When does the well r/(1 + r)⁴ first bind in the s wave? Pointwise and averaged bounds

Take H = −∇² − g v(r) (ħ = 1, mass ½) in the continuum in three dimensions, with v(r) = r/(1 + r)⁴. Bound states with ℓ = 0 appear at g = g₁, g₂, …. Write the radial function at zero energy as f/r, and bound g₁ by iterating from f₀ = 1 − 1/(1 + r)². Compare the start 1 − 1/(1 + r)³, and the case of v multiplied by 1/(1 + r)².

Bounds are rounded outwards (lower ones down, upper ones up), and Temple's parameter ρ is rounded down. Errors and gaps come from the printed numbers.

Let h = Gf be the bounded solution of −h″ = v f with h(0) = 0. G has a positive kernel and eigenvalues 1/gⱼ, so g₁ lies between the extremes of f/Gf for any positive f (Collatz–Wielandt). Put fₙ₊₁ = Gfₙ and y = 1 + r.

v f₀ = 1/y³ − 1/y⁴ − 1/y⁵ + 1/y⁶
f₁ = 3/10 − 1/(2y) + 1/(6y²) + 1/(12y³) − 1/(20y⁴)
f₀/f₁ has its minimum 1/(3/10) = 10/3 ≈ 3.3333 at r = ∞, and has its maximum, from the slopes, 2/(7/60) = 120/7 ≈ 17.143 at r = 0. Indeed f₀ − (10/3)f₁ = z(1 − z)(30 + 2z − 3z²)/18 ≥ 0, with z = 1/y.
v f₁ = 3/(10y³) − 4/(5y⁴) + 2/(3y⁵) − 1/(12y⁶) − 2/(15y⁷) + 1/(20y⁸)
f₂ = 1633/25200 − 3/(20y) + 2/(15y²) − 1/(18y³) + 1/(240y⁴) + 1/(225y⁵) − 1/(840y⁶)
f₁/f₂ has its minimum (3/10)/(1633/25200) = 7560/1633 ≈ 4.6295 at r = ∞, and has its maximum, from the slopes, (7/60)/(23/1260) = 147/23 ≈ 6.3913 at r = 0.
v f₂ = 1633/(25200y³) − 5413/(25200y⁴) + 17/(60y⁵) − 17/(90y⁶) + 43/(720y⁷) + 1/(3600y⁸) − 71/(12600y⁹) + 1/(840y¹⁰)
f₃ = 13421/1058400 − 1633/(50400y) + 5413/(151200y²) − 17/(720y³) + 17/(1800y⁴) − 43/(21600y⁵) − 1/(151200y⁶) + 71/(705600y⁷) − 1/(60480y⁸)
f₂/f₃ has its minimum (1633/25200)/(13421/1058400) = 68586/13421 ≈ 5.1103 at r = ∞, and has its maximum, from the slopes, (23/1260)/(991/302400) = 5520/991 ≈ 5.5701 at r = 0. Then f₄ is found in the same way, but not written out.

G is symmetric, so aᵢ₊ⱼ = ∫₀^∞ v fᵢ fⱼ dr depends only on i + j, and each aₖ/aₖ₊₁ is a Rayleigh quotient above g₁.
a₀ = 1/2 − 1/3 − 1/2 + 2/5 + 1/6 − 1/7 = 19/210 ≈ 0.09047619
a₁ = 3/20 − 4/15 + 11/120 + 43/300 − 2/15 + 2/105 + 1/60 − 1/180 = 191/12600 ≈ 0.01515873, a₀/a₁ = 1140/191 ≈ 5.968586
a₂ = 39319/14256000 ≈ 0.002758067, a₁/a₂ = 1512720/275233 ≈ 5.496143
a₃ ≈ 0.0005121083, a₂/a₃ = 75138609/13951478 ≈ 5.385710
a₄ ≈ 0.00009560145, a₃/a₄ ≈ 5.356700

Temple's inequality needs a number ρ ≤ g₂. Here Tr G = ∫ r v dr = 1/3 ≈ 0.33333, so g₁ ≤ a₁/a₂ ≤ 5.497 gives g₂ ≥ 1/(1/3 − 1/5.497) ≥ 6.6. Likewise Tr G² = 7/180 ≈ 0.038889 gives g₂ ≥ 13.1. With ρ = 13.1, g₁ ≥ (ρaₖ₊₁ − aₖ)/(ρaₖ₊₂ − aₖ₊₁) if the numerator is positive, and k = 0 gives about 0.108103/0.0209719. The row for fₙ gives the extremes of fₙ₋₁/fₙ, and then Temple's lower and Rayleigh's upper bound from the unrounded moments up to a₂ₙ, each pair with its relative gap.

iterate | least ratio | greatest | gap/g₁ | Temple | Rayleigh | gap/g₁
f₁ | 3.33 | 17.2 | 259% | 5.15 | 5.50 | 6.5%
f₂ | 4.62 | 6.40 | 33% | 5.3366 | 5.357 | 0.38%
f₃ | 5.11 | 5.58 | 8.8% | 5.34491 | 5.34647 | 0.029%
f₄ | 5.272 | 5.404 | 2.5% | 5.345523 | 5.345649 | 0.0024%

A validated node count gives 5.3455755 < g₁ < 5.3455756, and g₂ ≈ 18.69. Measured from the middle of that interval, the last step divided the least ratio's error by 3.2 and Rayleigh's by 12. Knowing g₂ ≥ 18.6 would raise Temple's bound at f₂ to 5.34496, and cut its error from 0.17% to 0.012%.

Starting instead from f₀ = 1 − 1/(1 + r)³:
v f₀ = 1/y³ − 1/y⁴ − 1/y⁶ + 1/y⁷
f₁ = 19/60 − 1/(2y) + 1/(6y²) + 1/(20y⁴) − 1/(30y⁵)
f₀/f₁ has its minimum 1/(19/60) = 60/19 ≈ 3.1579 at r = ∞, and has its maximum, from the slopes, 3/(2/15) = 45/2 = 22.5 at r = 0. Indeed f₀ − (60/19)f₁ = z(1 − z)(30 + 20z + z² − 2z³)/19 ≥ 0, with z = 1/y.
v f₁ = 19/(60y³) − 49/(60y⁴) + 2/(3y⁵) − 1/(6y⁶) + 1/(20y⁷) − 1/(12y⁸) + 1/(30y⁹)
f₂ = 251/3600 − 19/(120y) + 49/(360y²) − 1/(18y³) + 1/(120y⁴) − 1/(600y⁵) + 1/(504y⁶) − 1/(1680y⁷)
f₁/f₂ has its minimum (19/60)/(251/3600) = 1140/251 ≈ 4.5418 at r = ∞, and has its maximum, from the slopes, (2/15)/(101/5040) = 672/101 ≈ 6.6535 at r = 0.
a₀ = 1/2 − 1/3 − 2/5 + 1/3 + 1/8 − 1/9 = 41/360 ≈ 0.1138889
a₁ = 19/120 − 49/180 + 1/6 − 29/300 + 13/90 − 3/28 + 1/40 − 1/180 + 1/120 − 1/330 = 839/46200 ≈ 0.01816017, a₀/a₁ = 15785/2517 ≈ 6.271355
a₂ = 1059691/324324000 ≈ 0.003267384, a₁/a₂ = 5889780/1059691 ≈ 5.558016
So a₁/a₂ gives g₁ ≤ 5.56, an error of 4.0% instead of 2.9%, and f₁/f₂ lies between 4.54 and 6.66, a gap of 40% instead of 33%.

For v multiplied by 1/(1 + r)², from f₀ = 1 − 1/(1 + r)²:
v f₀ = 1/y⁵ − 1/y⁶ − 1/y⁷ + 1/y⁸
f₁ = 1/42 − 1/(12y³) + 1/(20y⁴) + 1/(30y⁵) − 1/(42y⁶)
f₀/f₁ has an interior minimum just above 41.2 at r ≈ 2.9, and has its maximum, from the slopes, 2/(11/420) = 840/11 ≈ 76.364 at r = 0.
v f₁ = 1/(42y⁵) − 1/(42y⁶) − 1/(12y⁸) + 2/(15y⁹) − 1/(60y¹⁰) − 2/(35y¹¹) + 1/(42y¹²)
f₂ = 899/1663200 − 1/(504y³) + 1/(840y⁴) + 1/(504y⁶) − 1/(420y⁷) + 1/(4320y⁸) + 1/(1575y⁹) − 1/(4620y¹⁰)
f₁/f₂ has its minimum (1/42)/(899/1663200) = 39600/899 ≈ 44.049 at r = ∞, and has its maximum, from the slopes, (11/420)/(229/415800) = 10890/229 ≈ 47.555 at r = 0.
a₀ = 1/4 − 1/5 − 1/3 + 2/7 + 1/8 − 1/9 = 41/2520 ≈ 0.01626984
a₁ = 1/168 − 1/210 − 1/252 − 5/588 + 1/60 + 1/135 − 2/105 + 17/4620 + 1/210 − 1/546 = 2689/7567560 ≈ 0.0003553325, a₀/a₁ = 123123/2689 ≈ 45.78765
a₂ = 43207/5513508000 ≈ 7.836572×10⁻⁶, a₁/a₂ = 13713900/302449 ≈ 45.34285
a₃ ≈ 1.7313126×10⁻⁷, a₂/a₃ ≈ 45.26376
a₄ ≈ 3.8262564×10⁻⁹, a₃/a₄ ≈ 45.24821
Tr G = 1/30 ≈ 0.033333 and g₁ ≤ a₁/a₂ ≤ 45.35 allow ρ = 88.6. Temple's quotient at f₂ is about (7.502858×10⁻⁶)/(1.658751×10⁻⁷), so the moments give 45.231 ≤ g₁ ≤ 45.2483, while f₁/f₂ lies between 44.0 and 47.6. These gaps are 0.038% and 8.0% of the node count's g₁ ≈ 45.24.